A bulk donor with Rashba coupling, in an in-plane Zeeman field

In effective atomic units, H = ½p² + 0.6(σ_xp_y − σ_yp_x) − 0.05σ_x − 1/r, with Pauli matrices σ. Enclose E, the lowest level with even parity under x → −x combined with σ_x and even parity in z, in the 3D continuum.

Bounds are rounded outwards (lower ones down, upper ones up). Gaps and percentages come from the printed numbers.

Without the attraction, H₀ has the lowest band ½p² − √((0.6p_y − 0.05)² + (0.6p_x)²). At its minimum the spin lies along the field, and the energy is E₀ = −0.6²/2 − 0.05 = −0.23. Below, a label (m, spin) stands for its normalized projection on the mirror sector, so that m = 0 with ↑ has the spinor (|↑⟩ + |↓⟩)/√2.

Absorbing the coupling into a matrix gauge field costs at most (0.36 + 0.36)/2, so the diamagnetic inequality gives E ≥ −0.5 − 0.36 − 0.05 = −0.91. Giving 0.31p² to the attraction puts its lowest level in this sector, n = 1, at −0.5/0.62. Then the band of H₀ − 0.31p² starts at −0.6²/0.76 − 0.05 = −199/380. Together, E ≥ −1.3302. From above, the trial function e^(−λr) with nℓ, m, spin = 1s, 0, ↑ has ⟨H⟩ = 0.5λ² − λ − 0.05, and λ = 1 gives E ≤ −0.55.

To prove E ≥ ε, show that H − ε has no negative eigenvalue. For a share t of the kinetic energy, write H − ε = [t(p² + λ²)/2 − 1/r] + W. The bracket is diagonal in the Sturmians, which are Coulomb functions with the common exponent λ and ⟨1/r⟩ = 1. Its entries are tλn − 1, with n = radial nodes + ℓ + 1, so only the first few are negative. If W ≥ 0, then W ≥ WP(PWP)⁻¹PW for any projector P (Aronszajn), and with P on a few Sturmians that leaves a finite matrix. For one function φ, with w = ⟨s, Wφ⟩ on each Sturmian s, the determinant changes sign, so that one negative eigenvalue is lifted, if ⟨φ, Wφ⟩ + Σw²/(tλn − 1) < 0. Sturmians left out of a table have w = 0.

Take t = 0.57, λ = 1.3 and ε = −0.96. Then the band of H₀ − 0.285p² starts at −0.6²/0.86 − 0.05 = −403/860. That is at least ε + tλ²/2 = −0.47835, so W ≥ 0. For the single Sturmian φ with nℓ, m, spin = 1s, 0, ↑,
  Wφ = [0.559/r + 0.115 + 0.6(σ_xp_y − σ_yp_x) − 0.05σ_x]φ.
The table has each operator's element between s and φ at λ = 1. By scaling, w is their sum with the weights 0.115/1.3 ≈ 0.088462, 0.6 and −0.05/1.3 ≈ −0.038462, plus 0.559 for s = φ.
s (nℓ, m, spin) | overlap | σ_xp_y − σ_yp_x | σ_x | w | tλn − 1 | w²/(tλn − 1)
1s, 0, ↑ | 1 | 0 | 1 | 0.6090 | −0.259 | −1.432
2s, 0, ↑ | −√2/2 | 0 | −√2/2 | −0.03536 | 0.482 | 0.0026
2p, 1, ↓ | 0 | −1 | 0 | −0.6000 | 0.482 | 0.7469
The last column and ⟨φ, Wφ⟩ = 0.6090 add up to −0.074 < 0. That lifts the bracket's only negative entry, so E ≥ −0.96.

A mixture φ = Σ c·s does better, at t = 0.51, λ = 1.3 and ε = −0.851. Then the band of H₀ − 0.255p² starts at −0.6²/0.98 − 0.05 = −409/980. That covers ε + tλ²/2 = −0.42005. With ⟨X⟩ for ⟨s, Xφ⟩ at λ = 1.3,
  w = ⟨s, Wφ⟩ = 0.637·n·c + 0.006⟨1⟩ + 0.6⟨σ_xp_y − σ_yp_x⟩ − 0.05⟨σ_x⟩.
s (nℓ, m, spin) | c | ⟨1⟩ | ⟨σ_xp_y − σ_yp_x⟩ | ⟨σ_x⟩ | w | tλn − 1 | w²/(tλn − 1)
1s, 0, ↑ | 6 | 4.6154 | −2.0000 | 4.6154 | 2.4189 | −0.337 | −17.362
2s, 0, ↑ | 0 | −3.2636 | 0 | −3.2636 | 0.14360 | 0.326 | 0.0633
2p, 1, ↑ | 0 | 0 | 0 | 3.0769 | −0.15385 | 0.326 | 0.0726
2p, 1, ↓ | 2 | 3.0769 | −6.0000 | 0 | −1.0335 | 0.326 | 3.2764
3s, 0, ↑ | 0 | 0 | 1.1547 | 0 | 0.69282 | 0.989 | 0.48534
3p, 1, ↑ | 0 | 0 | 0 | −1.53846 | 0.076923 | 0.989 | 0.00598
3p, 1, ↓ | 0 | −1.53846 | 0 | 0 | −0.0092308 | 0.989 | 8.62e-5
3d, 0, ↑ | 0 | 0 | −1.6330 | 0 | −0.97980 | 0.989 | 0.97069
Here Σ cw = 12.45 and the last column sums to −12.49. Their total is negative, so E ≥ −0.851.

Now P takes all Sturmians with n ≤ N. The upper bound is Rayleigh–Ritz's in the same shells, with its own λ, and both are checked in interval arithmetic.
N | functions | λ | t | lower | upper | gap/binding | seconds, given λ
1 | 1 | 1.3 | 0.57 | −0.96 | −0.55 | 0.68 | 0.009
2 | 4 | 1.3 | 0.51 | −0.849 | −0.810 | 0.065 | 0.009
3 | 10 | 1.3 | 0.5 | −0.8359 | −0.8308 | 0.0084 | 0.009
5 | 35 | 1.3 | 0.5 | −0.834232 | −0.834188 | 7.3e-5 | 0.01
7 | 84 | 1.3 | 0.5 | −0.83421903 | −0.83421872 | 5.1e-7 | 0.02
The binding energy obeys 0.60421872 ≤ E₀ − E ≤ 0.60421903, and relative gaps use its lower end. The earlier lower bounds fall short of the best upper one by 13% (diamagnetic inequality), 82% (shared kinetic energy), 21% (one-function projection) and 2.8% (mixture).

Perturbation theory from −1/2 adds −0.05 at first order, and −0.36 (ℓ = 1) at second order. Its total, −0.9100, is below the best lower bound by 13% of the binding energy.

Keeping only the lowest angular momenta, at N = 5 and the same λ, with t searched afresh:
max ℓ | its weight in ψ at N = 7 (uncertified) | lower | upper
0 | 0.7265 | −0.95 | −0.54
1 | 0.2549 | −0.848 | −0.817
2 | 0.0166 | −0.8355 | −0.8321
3 | 0.0019 | −0.834306 | −0.83405

The best Ritz function's moments (uncertified), with the first trial's in brackets, are ⟨1/r⟩ ≈ 1.08 (1.00), ⟨r⟩ ≈ 1.37 (1.50), ⟨σ_xp_y − σ_yp_x⟩ ≈ −0.856 (0) and ⟨σ_x⟩ ≈ 0.785 (1.00).

Varying a factor on the coupling:
factor | E₀ | binding at least | at most
0.3 | −0.0662 | 0.51291 | 0.51293
0.7 | −0.1382 | 0.55957 | 0.55958
1 | −0.23 | 0.60421 | 0.60422
1.4 | −0.4028 | 0.66602 | 0.66604

The sector's lowest level of H + gσ_x is concave in g, and its slope is the mean ⟨σ_x⟩. So the chords between lower bounds at ±g and E ≤ −0.83421872 enclose that mean.
g | lower at g | lower at −g | mean ≥ | ≤
0.01 | −0.82642122 | −0.84211116 | 0.7797 | 0.7893
0.002 | −0.83265172 | −0.83579010 | 0.7835 | 0.7857
0.0002 | −0.83406213 | −0.83437597 | 0.7829 | 0.7863